Si–H stretches of (dichlorofluoromethyl)silane with 2 quanta

In (dichlorofluoromethyl)silane (SMILES FC([SiH3])(Cl)Cl), take 3 Si–H bonds that share their Si atom, and no other motion. With Δrᵢ a bond's extension and Morse parameters a = 1.46 Å⁻¹, let xᵢ = aᵢΔrᵢ ∈ ℝ, pᵢ = −i∂/∂xᵢ and yᵢ = 1 − exp(−xᵢ). Masses, angles and B3LYP/def2-SVP force constants, rounded, give in cm⁻¹

H = 36.9(p₁² + p₂² + p₃²) − 0.94(p₁p₂ + p₁p₃) − 0.91p₂p₃ + 35100y₁² + 34600(y₂² + y₃²) + 500(y₁y₂ + y₁y₃) + 510y₂y₃.

With eigenvalues E₀ ≤ E₁ ≤ … counted by multiplicity, enclose the cluster E₄ to E₉, in which the bonds share 2 quanta. All claims are about this model, not about experiment.

Bounds, including derived ones and the highest Ritz value, are rounded outwards (lower ones down, upper ones up), and the fraction paid for each cross term is rounded up. Percentages come from the printed numbers.

Uncoupled, the Morse levels are 2276.128(v + ½) − 36.9(v + ½)² for bond 1 and 2259.858(v + ½) − 36.9(v + ½)² for bonds 2, 3. In products of those states the cluster's diagonal energies are 7702.6 for |200⟩; 7760.6 for |110⟩, |101⟩; 7670.0 for |020⟩, |002⟩; 7744.4 for |011⟩. Moving one quantum gives elements such as ⟨200|H|110⟩ = −8.3, ⟨110|H|101⟩ = −5.3, ⟨110|H|011⟩ = −6.0 and ⟨020|H|011⟩ = −7.3; for harmonic bonds 1 and 2 with a single quantum it would be −0.47·30.73 + 250/30.73 = −6.3, where 30.73 is the geometric mean of √(35100/36.9) and √(34600/36.9). The eigenvalues of this block are the usual local-mode estimate, and are not bounds.

To count levels, pay for each cross term out of its two squares (2|ab| ≤ a² + b²). That leaves 0.974 of the pᵢ² terms and 0.984 of the yᵢ² terms, so H is at least a sum of Morse oscillators with levels 2228.301(v + ½) − 35.9406(v + ½)² for bond 1 and 2212.373(v + ½) − 35.9406(v + ½)² for bonds 2, 3. It gives E₄ ≥ 7508.6, which is 158 too low. But it has just 10 states with at most 2 quanta, and the lowest of the others, |003⟩, proves E₁₀ ≥ 9505.3.

That is 1739 above the highest Ritz value in those 10 products, 7766.68, so Temple's inequality, with that Ritz vector's variance, gives E₉ ≥ 7765.06. For the other levels it would divide by spacings inside the cluster. Lehmann's method needs only the outer gap: if (H − λ)(H − 9505.3) is negative on a j-dimensional space, then E_(10−j) > λ. The table gives the distance between Lehmann's and Ritz's bounds before rounding (but with their floating-point margins), for three levels and for the widest in the cluster, which is also given relative to the cluster's spread of 99.5.

quanta in the basis | functions | E₀ | E₄ | E₉ | widest | widest/spread | time
≤ 2 | 10 | 0.016 | 2.1 | 1.6 | 2.5 | 2.5% | 40 ms
≤ 4 | 35 | 7.4×10⁻⁵ | 0.22 | 0.15 | 0.22 | 0.22% | 60 ms
≤ 6 | 84 | 7.5×10⁻⁷ | 0.0017 | 0.0014 | 0.0017 | 0.0017% | 100 ms
≤ 8 | 165 | 1.0×10⁻⁷ | 2.6×10⁻⁵ | 1.9×10⁻⁵ | 2.6×10⁻⁵ | 2.6×10⁻⁵% | 400 ms

The best enclosures are 3370.31438 ≤ E₀ ≤ 3370.31439 and the following. The last column is the Ritz state's weight on products with all quanta in one bond, uncertified.

level | enclosure | block's eigenvalue | which is | weight
E₄ | [7666.49273, 7666.49277] | 7667.374 | too high | 0.96
E₅ | [7668.70769, 7668.70773] | 7669.503 | too high | 0.99
E₆ | [7699.32496, 7699.32499] | 7700.189 | too high | 0.96
E₇ | [7741.90620, 7741.90624] | 7742.700 | too high | 0.04
E₈ | [7761.16860, 7761.16863] | 7761.848 | too high | 0.03
E₉ | [7766.02792, 7766.02795] | 7766.670 | too high | 0.01

The same calculation encloses the lower clusters. The lowest 3 levels of a cluster span [27.744, 27.745] with 1 quantum and [32.832, 32.833] with 2. So for these Si–H bonds the span provably grows from 1 to 2 quanta.

Gaps and ratios use the printed bounds unless stated. Intermediate decimals and uncertified values are each rounded from full precision.